The first gap of a non-separable three-dimensional optical lattice, without searching the zone

An atom in the infinite continuum has H = −(∂x² + 2∂y² + ∂z²) + V, of period 2π in each coordinate, with

V = −C₁ − C₂ − 0.8 C₃ + 0.3 C₄ + 0.3 C₅ + 0.3 C₆ + 0.1 C₇
C₁ = cos x
C₂ = cos y
C₃ = cos z
C₄ = cos 2x
C₅ = cos x cos z
C₆ = cos 2x cos y
C₇ = cos x cos y cos z

All quantities are dimensionless, and Eₙ(k) is the nth Bloch level. Bound Δ = min E₂(k) − max E₁(k).

Bounds are rounded outwards (lower ones down, upper ones up). Percentages and bounds on Δ come from the printed numbers.

First compare with separable potentials. For factors in [−1, 1], a product falls short of 1 by at most the sum of their shortfalls, and is at most the mean of their squares. Both bounds are exact at the origin:

−1 + cos x + cos z ≤ C₅ ≤ 1/2 + (1/4) cos 2x + (1/4) cos 2z
−1 + cos 2x + cos y ≤ C₆ ≤ 1/2 + (1/4) cos 4x + (1/4) cos 2y
−2 + cos x + cos y + cos z ≤ C₇ ≤ 1/2 + (1/6) cos 2x + (1/6) cos 2y + (1/6) cos 2z
V ≥ V₋ = −0.8 − 0.6 cos x + 0.6 cos 2x − 0.6 cos y − 0.4 cos z
V ≤ V₊ = 0.35 − cos x + (47/120) cos 2x + 0.075 cos 4x − cos y + (11/120) cos 2y − 0.8 cos z + (11/120) cos 2z

Their bands are sums of one-dimensional bands, whose edges are periodic or antiperiodic levels. Leaving out the constants:

axis | V₋: band 1 starts above | V₋: band 2 starts above | V₊: band 1 ends below
x | −0.153 | 0.352 | −0.289
y | −0.087 | 0.775 | −0.045
z | −0.076 | 0.427 | −0.201

So E₁ ≤ 0.35 − 0.289 − 0.045 − 0.201 = −0.185 and, exciting along z, E₂ ≥ −0.8 − 0.153 − 0.087 + 0.427 = −0.613. These bounds overlap, so they don't decide whether there is a gap.

Next put walls at x, y, z = ±π. Every Bloch state is allowed by free (Neumann) walls, and every state within hard (Dirichlet) walls obeys any Bloch condition. So at all k, E₂ is at least the second free level N₂, and E₁ at most the first hard level D₁. The box's states separate by parity. Term by term V ≥ −(1×1 + 1×1 + 0.8×1 + 0.3×1 + 0.3×1 + 0.3×1 + 0.1×1) = −3.8, and subdividing the cell proves V ≥ v = −2.48.

The factor cosⁿ(x/2) vanishes on the walls, and has ⟨−∂x²⟩ = n²/(8n − 4) and ⟨cos hx⟩ = n!²/[(n − h)!(n + h)!]. The product with n = 1, 1 and 2 has kinetic energy 1/4 + 1/2 + 1/3, and ⟨C₁⟩ = 1/2, ⟨C₂⟩ = 1/2, ⟨C₃⟩ = 2/3, ⟨C₄⟩ = 0, ⟨C₅⟩ = 1/3, ⟨C₆⟩ = 0 and ⟨C₇⟩ = 1/6. So D₁ ≤ −0.333.

N₂ is the least of the second all-even free level and the other parities' lowest ones.

In large bases of sines and cosines, Ritz's method and a Schur complement, with V ≥ −2.48 on the omitted functions, give:

walls | first function | its energy | lowest level | second level
free | 1 | 0 | [−0.734, −0.733] | [0.549, 0.550]
free | sin(z/2) | 0.65 | [−0.05657, −0.05656] | –
free | sin(y/2) | 1 | [0.392, 0.393] | –
free | sin(x/2) | 0.75 | [−0.053, −0.052] | –
free | sin(y/2) sin(z/2) | 1.65 | [1.089, 1.090] | –
free | sin(x/2) sin(z/2) | 1.475 | [0.790, 0.791] | –
free | sin(x/2) sin(y/2) | 1.75 | [1.181, 1.182] | –
free | sin(x/2) sin(y/2) sin(z/2) | 2.4625 | [2.026, 2.027] | –
hard | cos(x/2) cos(y/2) cos(z/2) | −0.3125 | [−0.42513, −0.42512] | –

So N₂ ≥ −0.05657, from the sin(z/2) level, D₁ ≤ −0.42512, and Δ ≥ 0.36855. Conversely, E₂ ≤ −0.05656 at k = (0, 0, 1/2) and E₁ ≥ −0.42513 at (1/2, 1/2, 1/2), so Δ ≤ 0.36857. Reflected in the walls, a box's states are Bloch states, and here the walls lose nothing within the precision. Smaller bases, with at least one function for each level, fall short of that upper bound on Δ as follows.

kinetic energy up to | free functions | N₂ ≥ | D₁ ≤ | Δ ≥ | relative shortfall | time
1 | 10 | −1.61 | −0.31 | −1.30 | 453% | 53 ms
2.5 | 26 | −0.38 | −0.31 | −0.07 | 119% | 0.4 s
5 | 59 | −0.065 | −0.415 | 0.350 | 5.0% | 0.2 s
10 | 138 | −0.0568 | −0.4237 | 0.3669 | 0.45% | 0.4 s
20 | 343 | −0.05657 | −0.42511 | 0.36854 | 0.0081% | 0.5 s

Moving one pair of walls to 0 and 2π gives N₂ ≥ −0.678 and D₁ ≤ 0.145 for x; N₂ ≥ −0.555 and D₁ ≤ 0.504 for y; N₂ ≥ −0.669 and D₁ ≤ 0.154 for z. Each of these fails to separate the bands.